Weighted clusters for a compass–Γ-type model on a bond-depleted face-centred cubic lattice, K = (−1, −1), Γ = −0.3

Spins 1/2 with Pauli matrices σ = (X, Y, Z) sit on an infinite face-centred cubic lattice with 1/2 of its bonds removed. Its 3D cell has two sites (A, B), and B(1,0,1) is B shifted by (1,0,1) cells. Each cell's six bonds form two symmetry classes:
class 1, K₁ = −1: x-bonds A–B(1,0,1), A–B(0,1,1); y-bonds A–B, A–B(1,1,0) (making separate nets)
class 2, K₂ = −1: x-bond A–A(0,1,0); y-bond A–A(1,0,0) (making sheets)
H = Σ K σᵞᵢσᵞⱼ + Γ Σ (σᵅᵢσᵝⱼ + σᵝᵢσᵅⱼ) counts each bond once, with Γ = −0.3. Here γ is the bond's own axis, and α and β are the other two. Bound the ground-state energy per site, e.

Bounds are rounded outwards (lower ones down, upper ones up). Unless stated otherwise, gaps and percentages come from the printed numbers.

Let k₁, k₂ be the means of ⟨σᵞσᵞ⟩ over each class and g₁, g₂ those of ⟨σᵅσᵝ + σᵝσᵅ⟩ over each class. Then e = −2k₁ − k₂ − 0.6 g₁ − 0.3 g₂. A symmetry that permutes the bonds' axes permutes X, Y and Z with them, by a rotation that includes time reversal if the permutation is odd. One bond is diagonal in Bell states, with levels 1, 1, −0.4, −1.6. Term by term, e ≥ −3 × 1.6 = −4.8000.

Any state bounds e from above. These repeat a unit along the given cell vectors, perhaps with commuting or disjoint gates on top, so that interval arithmetic can evaluate them on the infinite lattice.
optimized unit | repeated by | e ≤
two unentangled spins | (1,0,0) (0,1,0) (0,0,1) | −1.7336
two spins with 6 commuting gates exp(−iθSᶻSᶻ), one a bond, in local axes | (1,0,0) (0,1,0) (0,0,1) | −1.8670
one 16-site cluster | (2,−1,1) (1,2,0) (1,−1,−1) | −1.8391
one 16-site cluster joined by four 4-site gates | (2,1,1) (1,1,−1) (1,−2,0) | −1.8968

For Anderson's cluster bound, spread one cell's total couplings, −4 for k₁, −2 for k₂, −1.2 for g₁ and −0.6 for g₂, over the matching terms in a cluster, to make an operator W. Averaged over its symmetry copies, ⟨W⟩ = 2e in the ground state, so e ≥ λ/2 for its lowest eigenvalue λ. The weights can be tuned, and other terms added with weights that cancel over equivalent places, since neither changes that average. These are five of 38 clusters tried with tuned weights, each the best trade-off of bound and simplicity in its size range, except IV, picked as a weaker contrast:
I, B with three of its four neighbours and one further site: B, A(−1,−1,0), A(−1,0,−1), A(0,−1,−1), A(−1,−1,−1)
II, a class-1 bond with five of its ten neighbours: A, B(1,0,1), A(0,−1,0), A(1,−1,0), A(1,0,0), B(0,1,1), A(0,−1,1)
III, a class-1 bond with six of its ten neighbours: A, B(1,0,1), A(0,−1,0), A(1,−1,0), A(1,0,0), B(0,1,1), A(0,−1,1), B
IV, a class-2 square with four of its 22 neighbours: A, A(1,0,0), A(1,1,0), A(0,1,0), B(0,1,0), B(1,0,1), B(2,1,0), B(1,2,1)
V, B with its four neighbours and six further sites: B, A, A(−1,−1,0), A(−1,0,−1), A(0,−1,−1), A(−1,0,0), A(0,−1,0), A(0,0,−1), A(−1,−1,−1), B(0,0,1), B(0,0,−1)

The table has certified lower bounds on e, with the number of free weights in brackets. The gap is from a row's best bound to the best trial state's energy, relative to that energy's magnitude, 1.8968.
cluster | sites | bonds by class | equal weights | tuned weights | added pair terms | added four-site terms | gap | seconds
I | 5 | 3+2 | −2.7396 | −2.7057 (6) | −2.5355 (48) | none free | 34% | 0.5
II | 7 | 4+4 | −2.6530 | −2.4554 (12) | −2.3515 (99) | not run | 24% | 5
III | 8 | 5+4 | −2.5204 | −2.3656 (14) | −2.2430 (136) | not run | 18% | 10
IV | 8 | 4+4 | −3.3532 | none free | −3.3526 (3) | not run | 77% | 0.1
V | 11 | 8+8 | −2.5313 | −2.3370 (4) | −2.2675 (53) | not run | 20% | 26
On III, tuned weights close 25% of the gap from −2.5204 and added pair terms 20%. The 7 sites of II beat the 8 of IV by 1.0011.

Number the sites of V from 1 to 11. Each row's terms share its weight evenly.
for | terms | equal weight | mean in a ground state of that W | tuned weight
k₁ | 1–2, 1–3, 1–4, 1–5 | −2 | 0.561 | −3.8
k₁ | 6–10, 7–10, 8–11, 9–11 | −2 | 0.804 | −0.2
k₂ | 2–6, 3–7, 4–9, 5–8 | −1 | 0.430 | −0.7
k₂ | 2–7, 3–6, 4–8, 5–9 | −1 | 0.512 | −1.3
g₁ | 1–2, 1–3, 1–4, 1–5 | −0.6 | 0.801 | −1.1
g₁ | 6–10, 7–10, 8–11, 9–11 | −0.6 | 1.000 | −0.1
g₂ | 2–6, 3–7, 4–9, 5–8 | −0.3 | 0.538 | −0.4
g₂ | 2–7, 3–6, 4–8, 5–9 | −0.3 | 0.490 | −0.2
Equal weights let k₁ be 0.561 on 1–2 but 0.804 on the equivalent 6–10. Tuning gives these two terms the weights −0.95 and −0.050, and both means become 0.569 in a mixture of the tuned W's lowest states. With these rounded weights, interval Cholesky factorization proves W ≥ −4.6751, so e ≥ −2.3376. The table's −2.3370 comes from a separate certificate, with the weights tuned to seven decimals.

That optimum still tells apart operators that the lattice makes equivalent. Added terms equalize the sets (a), (b) and (c) in turn, each the best of up to four tried, using three of the 49 further free weights.
set | added terms | mean just before its turn | weight
(a) | X₁Y₄, X₁Y₅, Y₁X₂, Y₁X₃ | 0.072 | −0.11
(a) | X₈Y₁₁, X₉Y₁₁, Y₆X₁₀, Y₇X₁₀ | 0.275 | 0.11
(b) | Z₂X₄, Z₃X₅, Y₂Z₅, Y₃Z₄ | 0.295 | 0.38
(b) | Z₆X₈, Z₇X₉, Y₆Z₉, Y₇Z₈ | 0.118 | −0.38
(c) | X₁Z₄, X₁Z₅, Y₁Z₂, Y₁Z₃ | 0.050 | −0.16
(c) | Z₆X₁₀, Z₇X₁₀, Z₈Y₁₁, Z₉Y₁₁ | 0.216 | 0.16
The eight earlier weights are now −3.65, −0.35, −0.85, −1.15, −1.19, −0.01, −0.39, −0.21. With this rounding, W ≥ −4.6181, so e ≥ −2.3091, a gain of 0.0285. With unrounded weights, the three steps bring 27%, 49% and 24% of the gain. The table's −2.2675 comes from a separate certificate, with all 53 free weights tuned to seven decimals.

The best lower bound is the table's entry for III with added pair terms, whose certificate isn't printed. So −2.2430 ≤ e ≤ −1.8968, which is 0.1632 to 0.5094 below the unentangled state's −1.7336. Diagonalizing 16 sites with periods (2,−1,1) (1,2,0) (1,−1,−1) gives an uncertified −1.9606.
uncertified mean | optimum of cluster III | best trial state | difference × coefficient in e
k₁ | 0.5429 | 0.4570 | 0.1718
k₂ | 0.5175 | 0.4392 | 0.0783
g₁ | 0.7836 | 0.6158 | 0.1007
g₂ | 0.5645 | 0.5807 | −0.0049
The last column adds up to 0.3459, which differs from cluster III's gap of 0.3462 owing to rounding.

Retuning cluster III, without added terms, at other values of Γ gives these bounds, beside its uncertified means:
Γ | e ≥ | k₁ | k₂ | g₁ | g₂
−0.9 | −3.8882 | 0.51 | 0.42 | 0.98 | 0.76
−0.7 | −3.3538 | 0.53 | 0.45 | 0.95 | 0.72
−0.5 | −2.8421 | 0.56 | 0.48 | 0.91 | 0.67
−0.1 | −1.9724 | 0.62 | 0.58 | 0.57 | 0.32
0.1 | −1.9724 | 0.62 | 0.58 | −0.57 | −0.32
0.5 | −2.8421 | 0.56 | 0.48 | −0.91 | −0.67
Used as a trial state at another Γ, the original ground state has energy e + (2g₁ + g₂)(Γ + 0.3), which can't be below that row's bound. Since e ≤ −1.8968, Γ = 0.1 gives 2g₁ + g₂ ≥ (−1.9724 + 1.8968)/0.4 ≥ −0.189 and Γ = −0.9 gives 2g₁ + g₂ ≤ (−3.8882 + 1.8968)/(−0.6) ≤ 3.319.